A particle in a polyiamond of 16 triangles

·· ·· ·· ▲A ·· ··
▲B ▼C ▲D ▼E ▲F ▼G
▼H ▲I ▼J ▲K ▼L ▲M
·· ·· ·· ▼N ▲O ▼P

These equilateral triangles of side 1 are joined along their common edges. Bound the lowest eigenvalue λ₁ of the continuum −∇² with hard walls. Then enclose the next levels.

Bounds are rounded outwards (lower ones down, upper ones up), and the tabulated levels μ are rounded down. Gaps and ratios come from the printed bounds.

The area is 4√3, so Faber–Krahn gives λ₁ ≥ 2.622. Along the three lattice directions, chord lengths ℓ are at most (3, 3, 3) in D, E, F, J, K and L; (3, 3, 2) in C, I, M and N; (3, 2, 2) in B, H, O and P. Each chord costs at least π²/ℓ², |∇ψ|² is 2/3 of the three squared derivatives' sum, and no triangle, listed or not, has a smaller Σ1/ℓ² than the first, so λ₁ ≥ (2π²/3)(1/9 + 1/9 + 1/9) ≥ 2.193.

Crouzeix–Raviart functions are linear on each triangle and match only at edge midpoints. Their lowest level μ obeys μu = 16u − 4s, where s sums u over the other edges of an edge's two triangles. By Collatz–Wielandt, the largest s/u for any positive u on the 18 inner edges bounds μ from below:

edge | u | s | s/u ≤
AE | 48 | 81 + 78 = 159 | 3.313
BC | 22 | 14 + 57 = 71 | 3.228
BH | 14 | 22 + 22 = 44 | 3.143
CD | 57 | 22 + 81 + 86 = 189 | 3.316
DE | 81 | 48 + 57 + 86 + 78 = 269 | 3.321
DJ | 86 | 57 + 81 + 59 + 88 = 285 | 3.314
EF | 78 | 48 + 81 + 48 + 81 = 258 | 3.308
FG | 48 | 78 + 81 = 159 | 3.313
FL | 81 | 78 + 48 + 86 + 57 = 269 | 3.321
HI | 22 | 14 + 59 = 73 | 3.319
IJ | 59 | 86 + 22 + 88 = 196 | 3.323
JK | 88 | 86 + 59 + 86 + 59 = 290 | 3.296
KL | 86 | 81 + 88 + 59 + 57 = 285 | 3.314
KN | 59 | 88 + 86 + 22 = 196 | 3.323
LM | 57 | 81 + 86 + 22 = 189 | 3.316
MP | 22 | 57 + 14 = 71 | 3.228
NO | 22 | 59 + 14 = 73 | 3.319
OP | 14 | 22 + 22 = 44 | 3.143

So μ ≥ 16 − 4×196/59 = 160/59, from IJ and KN. Liu's bound 1/λ₁ ≤ 1/μ + (0.1893h)² allows for what such functions miss on triangles of side h. With h = 1 it gives λ₁ ≥ 2.471. From above, take a continuous piecewise linear ψ with these values on the lattice with h = 1/2, where dots lie on the wall:

                 ·
               ·   ·
     ·   ·   ·   6   ·   ·   ·
   ·   6  11  14  13   6   ·
 ·   5  12  18  20  14   ·
   ·   6  11  17  18  11   ·
     ·   ·   ·  11  12   6   ·
               ·   6   5   ·
                 ·   ·   ·

With Σψ² = 2936 and Σψψ′ = 6910 over neighbouring pairs, λ₁ ≤ 32(8808 − 6910)/(8808 + 6910) ≤ 3.865. On finer meshes, the same two methods give:

h | edges | μ | lower | upper | gap/upper | time
1/2 | 84 | 3.228 | 3.137 | 3.859 | 19% | 6 ms
1/4 | 360 | 3.387 | 3.361 | 3.582 | 6.2% | 10 ms
1/8 | 1488 | 3.440 | 3.433 | 3.503 | 2.0% | 20 ms
1/16 | 6048 | 3.458 | 3.456 | 3.479 | 0.66% | 0.3 s (also bounding λ₂ to λ₉)

The finest mesh also proves λ₂ ≥ ρ = 6.51. For a normalized trial state u of energy Λ < ρ and a field σ with div σ = −Λu, let η² = ∫|σ − ∇u|². Lehmann–Goerisch gives 1/λ₁ ≤ 1/Λ + ρη²/(Λ²(ρ − Λ)).

degree | triangles | η² | lower | upper Λ | gap/upper | time
2 | 64 | 0.035 | 3.420 | 3.494 | 2.1% | 8 ms
4 | 64 | 0.0061 | 3.458 | 3.472 | 0.40% | 10 ms
2 | 152, graded | 0.0070 | 3.459 | 3.4741 | 0.43% | 10 ms
4 | 240, graded | 3.34×10⁻⁵ | 3.467445 | 3.467517 | 0.0021% | 30 ms

With λ₆ ≥ 17 and five trial states of degree 4, the matrix form of the same bound gives:

level | Liu, h = 1/16 | lower | upper | upper over λ₁'s
2 | 6.517 | 6.52954 | 6.52959 | 1.88
3 | 8.682 | 8.71071 | 8.71087 | 2.51
4 | 12.40 | 12.4560 | 12.4566 | 3.59
5 | 13.68 | 13.7428 | 13.7437 | 3.96